The order of the levels of a Woods–Saxon model of the protons in ⁸⁰Zr

In the continuum in three dimensions, H = −21∇² + V(r), in MeV and fm, with V(r) = −51/(1 + e^(1.5(r − 5.5))). The spin–orbit term −0.7(ℓ·s)V′/r is added, and so is the field of a uniformly charged ball of radius 5.5, which is 56/r outside it. The parameters are round model values. A level's label starts with its number of radial nodes plus one. In what order do the bound levels come, as 40 spin-½ particles fill them, and how short a proof does each step have?

Bounds are rounded outwards (lower ones down, upper ones up), and each staircase's heights away from the curve that it bounds, sometimes with an extra margin. Gaps between levels come from the printed numbers.

At a fixed energy ε, the reduced radial function obeys w″ = Qw, with Q = ℓ(ℓ + 1)/r² + (U − ε)/21 and U the whole potential. By Sturm's theorem its zeros count the sector's levels below ε, and raising Q can only remove zeros. So a staircase above Q can prove that one level is below ε, and a staircase below Q that the next is above. The table lists consecutive levels from a validated integration, leaving out the deepest, with the running number of states. It then gives the gap to the next level, between the middles of their intervals and relative to the lower one's binding energy, a separating ε, and the fewest steps found for the two staircases, with at most 60 each and round radii.

level | E between | states | gap | ε | steps
1p3/2 | −23.27 and −23.26 | 6 | 5.8% | −22.6 | 36 + 30
1p1/2 | −21.92 and −21.91 | 8 | 26% | −19 | 10 + 7
1d5/2 | −16.26 and −16.25 | 14 | 18% | −15 | 22 + 12
1d3/2 | −13.274 and −13.273 | 18 | 5.8% | – | none found
2s1/2 | −12.503 and −12.502 | 20 | 31% | −11 | 10 + 9
1f7/2 | −8.591 and −8.590 | 28 | 53% | −7 | 19 + 14
2p3/2 | −3.996 and −3.995 | 32 | 12% | – | none found
1f5/2 | −3.521 and −3.520 | 38 | 38% | – | none found
2p1/2 | −2.193 and −2.192 | 40 | 80% | −1 | 41 + 48
1g9/2 | −0.4371 and −0.4370 | 50 | – | – | –
In this model the 40 particles close the 2p1/2 shell, at least 1.75 below 1g9/2.

Three of these pairs of staircases are written out below. On a step of height ±k², let a be k times its length. Then y = w′/w becomes k(y + k tanh a)/(k + y tanh a) for +k², and k(y − k tan a)/(k + y tan a) for −k². w starts at zero, and the last step adds a zero if it's entered with y < −k. A wall is an infinitely high step, which starts w at zero or ends the count. Each row gives the radius where a step ends, its height (proved in interval arithmetic), a, the new y and the zeros so far. The proof itself uses unrounded a and y.

For 1p1/2 < −19, ℓ = 1 and ℓ·s = −1, and a staircase above Q must give at least one zero:
r | height | a | y | zeros
0.63 | wall | – | ∞ | 0
1.15 | 4.244 | 1.071 | 2.608 | 0
1.65 | 0.712 | 0.4219 | 1.319 | 0
2.1 | −0.071 | 0.1199 | 0.8062 | 0
2.6 | −0.356 | 0.2983 | 0.4399 | 0
4 | −0.511 | 1.001 | −0.3445 | 0
4.5 | −0.332 | 0.2881 | −0.6262 | 0
5 | −0.026 | 0.08062 | −0.9315 | 0
5.8 | 0.583 | 0.6108 | −1.537 | 0
∞ | 1.224 | – | k ≈ 1.106 | 1

For 1d5/2 > −19, ℓ = 2 and ℓ·s = 1, and a staircase below Q must give no zeros:
r | height | a | y | zeros
1.8 | 1.033 | 1.829 | 1.070 | 0
2.5 | 0.128 | 0.2504 | 0.6678 | 0
3.1 | −0.206 | 0.2723 | 0.3835 | 0
4.9 | −0.374 | 1.101 | −0.3672 | 0
5.5 | −0.145 | 0.2285 | −0.5874 | 0
6.3 | 0.257 | 0.4056 | −0.7080 | 0
∞ | 0.845 | – | k ≈ 0.9192 | 0

For 2s1/2 < −11, ℓ = 0 and ℓ·s = 0, and a staircase above Q must give at least two zeros:
r | height | a | y | zeros
3.4 | −1.17 | 3.678 | 1.821 | 1
4 | −1.07 | 0.6206 | 0.4788 | 1
4.3 | −0.98 | 0.2970 | 0.1531 | 1
4.6 | −0.84 | 0.2750 | −0.1007 | 1
4.9 | −0.66 | 0.2437 | −0.3123 | 1
5.2 | −0.44 | 0.1990 | −0.4929 | 1
5.5 | −0.2 | 0.1342 | −0.6499 | 1
5.9 | 0.12 | 0.1386 | −0.8119 | 1
6.5 | 0.5 | 0.4243 | −0.9789 | 1
∞ | 0.82 | – | k ≈ 0.9055 | 2

For 1f7/2 > −11, ℓ = 3 and ℓ·s = 3/2, and a staircase below Q must give no zeros:
r | height | a | y | zeros
2.15 | 1.385 | 2.530 | 1.192 | 0
2.75 | 0.365 | 0.3625 | 0.8317 | 0
3.2 | −0.049 | 0.09961 | 0.5886 | 0
3.6 | −0.278 | 0.2109 | 0.3839 | 0
5 | −0.441 | 0.9297 | −0.2851 | 0
5.4 | −0.286 | 0.2139 | −0.4538 | 0
5.8 | −0.053 | 0.09209 | −0.5808 | 0
6.2 | 0.237 | 0.1947 | −0.6322 | 0
∞ | 0.518 | – | k ≈ 0.7197 | 0

For 1f7/2 < −7, ℓ = 3 and ℓ·s = 3/2, and a staircase above Q must give at least one zero:
r | height | a | y | zeros
1.3 | wall | – | ∞ | 0
1.9 | 5.719 | 1.435 | 2.679 | 0
2.3 | 1.93 | 0.5557 | 1.713 | 0
2.6 | 0.865 | 0.2790 | 1.310 | 0
2.85 | 0.366 | 0.1512 | 1.057 | 0
3.1 | 0.065 | 0.06374 | 0.8492 | 0
3.3 | −0.163 | 0.08075 | 0.6978 | 0
3.5 | −0.306 | 0.1106 | 0.5581 | 0
3.7 | −0.42 | 0.1296 | 0.4258 | 0
4 | −0.509 | 0.2140 | 0.2397 | 0
4.6 | −0.597 | 0.4636 | −0.1269 | 0
4.9 | −0.519 | 0.2161 | −0.2966 | 0
5.1 | −0.426 | 0.1305 | −0.4065 | 0
5.3 | −0.308 | 0.1110 | −0.5100 | 0
5.5 | −0.173 | 0.08319 | −0.6067 | 0
5.8 | 0.048 | 0.06573 | −0.7239 | 0
6.1 | 0.263 | 0.1539 | −0.8230 | 0
6.6 | 0.544 | 0.3688 | −0.9281 | 0
∞ | 0.789 | – | k ≈ 0.8883 | 1

For 2p3/2 > −7, ℓ = 1 and ℓ·s = 1/2, and a staircase below Q must give at most one zero:
r | height | a | y | zeros
0.66 | 3.22 | 1.184 | 2.165 | 0
1 | 0.62 | 0.2677 | 1.379 | 0
1.35 | −0.29 | 0.1885 | 0.8576 | 0
1.7 | −0.7 | 0.2928 | 0.4624 | 0
2.1 | −0.94 | 0.3878 | 0.05554 | 0
2.55 | −1.09 | 0.4698 | −0.4621 | 0
4.6 | −1.21 | 2.255 | 0.5852 | 1
5 | −0.99 | 0.3980 | 0.1338 | 1
5.3 | −0.77 | 0.2632 | −0.09865 | 1
5.6 | −0.55 | 0.2225 | −0.2747 | 1
5.9 | −0.31 | 0.1670 | −0.4020 | 1
6.2 | −0.07 | 0.07937 | −0.4812 | 1
6.6 | 0.14 | 0.1497 | −0.5261 | 1
∞ | 0.33 | – | k ≈ 0.5745 | 1